Rydberg blockade on a 22-site patch of the maple-leaf lattice, at detuning Δ = 3

22 atoms sit on a triangular grid of spacing 1 (dots are empty):
   .   .   .   1   2
 .   3   4   .   5   6
   .   7   8   9  10
11  12  13  14  15   .
  16  17   .  18  19
 .  20  21   .   .   .
   .  22   .   .   .
A radius of 1.9 blockades 71 pairs. No such pair may be doubly excited. In units of half the Rabi frequency, H = −Σ σˣᵢ − Δk on the allowed configurations, where k counts excited atoms and Δ = 3. Bound the lowest energy E₀.

Bounds, including those on Hψ/ψ, ⟨k⟩ and the cliques' levels, are rounded outwards (lower ones down, upper ones up). Widths come from the printed bounds.

Keeping the blockade only inside the cliques {1,2,5,6}, {3,4,7,8}, {9,13,18}, {10,14,15,19}, {11,12,16,17}, {20,21,22} enlarges the space, which can only lower the energy. Each clique is then a superatom whose drive grows as √size, with lowest level −(3 + √(9 + 4×4))/2 = −4 and −(3 + √(9 + 4×3))/2 > −3.792, so E₀ ≥ −4×4 − 2×3.792 = −23.584.

Off-diagonal elements are ≤ 0, so E₀ ≥ min Hψ/ψ for any ψ > 0 (Barta). The N(k) configurations with k excitations leave at most F(k) atoms free to be excited. Take ψ = 1.08ᵏ. Then Hψ/ψ (last column) is lowest for an excited set that leaves the most free:
k | N | such a set | its free atoms | F | −k/1.08 − 3k − 1.08F ≥
0 | 1 | {} | {1…22} | 22 | −23.76
1 | 22 | {22} | {1…16,18,19} | 18 | −23.37
2 | 160 | {3,11} | {1,2,5,6,9,10,13,14,15,18…22} | 14 | −22.98
3 | 476 | {3,11,20} | {1,2,5,6,9,10,13,14,15,18,19} | 11 | −23.66
4 | 589 | {3,11,13,20} | {1,2,5,6,10,15,19} | 7 | −23.27
5 | 265 | {3,11,13,19,20} | {1,2,5,6} | 4 | −23.95
6 | 28 | {1,3,10,11,13,20} | {} | 0 | −23.56
So this ψ gives E₀ ≥ −23.95. From above, ψ = 3.2ᵏ weights the rows by N×10.24ᵏ, mostly k = 4 (9.4%), k = 5 (43.2%) and k = 6 (46.7%). The unrounded weights give ⟨k⟩ ≥ 5.3578, so E₀ ≤ −(3 + 2/3.2)⟨k⟩ ≤ −19.42.

Now let ψ be any function of k. Barta gives E₀ ≥ −23.65 if every ratio r(k) = ψ(k+1)/ψ(k) has F(k)r(k) ≤ 23.65 − 3k − k/r(k−1). Rounding each down:
  r(0) = 23.65/22 → 1.075
  r(1) = (23.65 − 3 − 1/1.075)/18 → 1.095
  r(2) = (23.65 − 6 − 2/1.095)/14 → 1.13
  r(3) = (23.65 − 9 − 3/1.13)/11 → 1.09
  r(4) = (23.65 − 12 − 4/1.09)/7 → 1.14
  r(5) = (23.65 − 15 − 5/1.14)/4 → 1.066
and finally 23.65 − 18 − 6/1.066 ≈ 0.021 ≥ 0. This is a tridiagonal eigenproblem with squared off-diagonals (k+1)F(k) = 22, 36, 42, 44, 35, 24. Rayleigh's upper bound replaces F(k) by its mean (k+1)N(k+1)/N(k), giving 22, 2²×160/22 ≈ 29.1, 3²×476/160 ≈ 26.8, 4²×589/476 ≈ 19.8, 5²×265/589 ≈ 11.2, 6²×28/265 ≈ 3.80.

Barta's and Rayleigh's bounds, each optimized separately, with parameters counted after symmetry and widths relative to the 3.0338 that driving provably gains below −18:
  ψ(k), from the two tridiagonal eigenvalues (6 parameters): [−23.6431, −19.5779], 134%
  a factor per excited atom (22 parameters, 0.2 s): [−22.9549, −20.9859], 65%
  × a function of k (27 parameters, 0.2 s): [−22.3654, −20.9870], 45%
  × a factor per free atom (48 parameters, 0.9 s): [−21.3415, −21.0265], 10%
  eigenvector (all 1541 configurations): [−21.0339, −21.0338]

Eigenvectors also give E₀ ≥ −19.7378 at Δ = 2.75 and −22.3528 at 3.25. By concavity in Δ, the ground state's ⟨k⟩ lies between 4(21.0338 − 19.7378) = 5.184 and 4(22.3528 − 21.0338) = 5.276. So a measurement finds one of the 28 maximum independent sets with probability ≥ ⟨k⟩ − 5 ≥ 0.184 (numerically 0.44).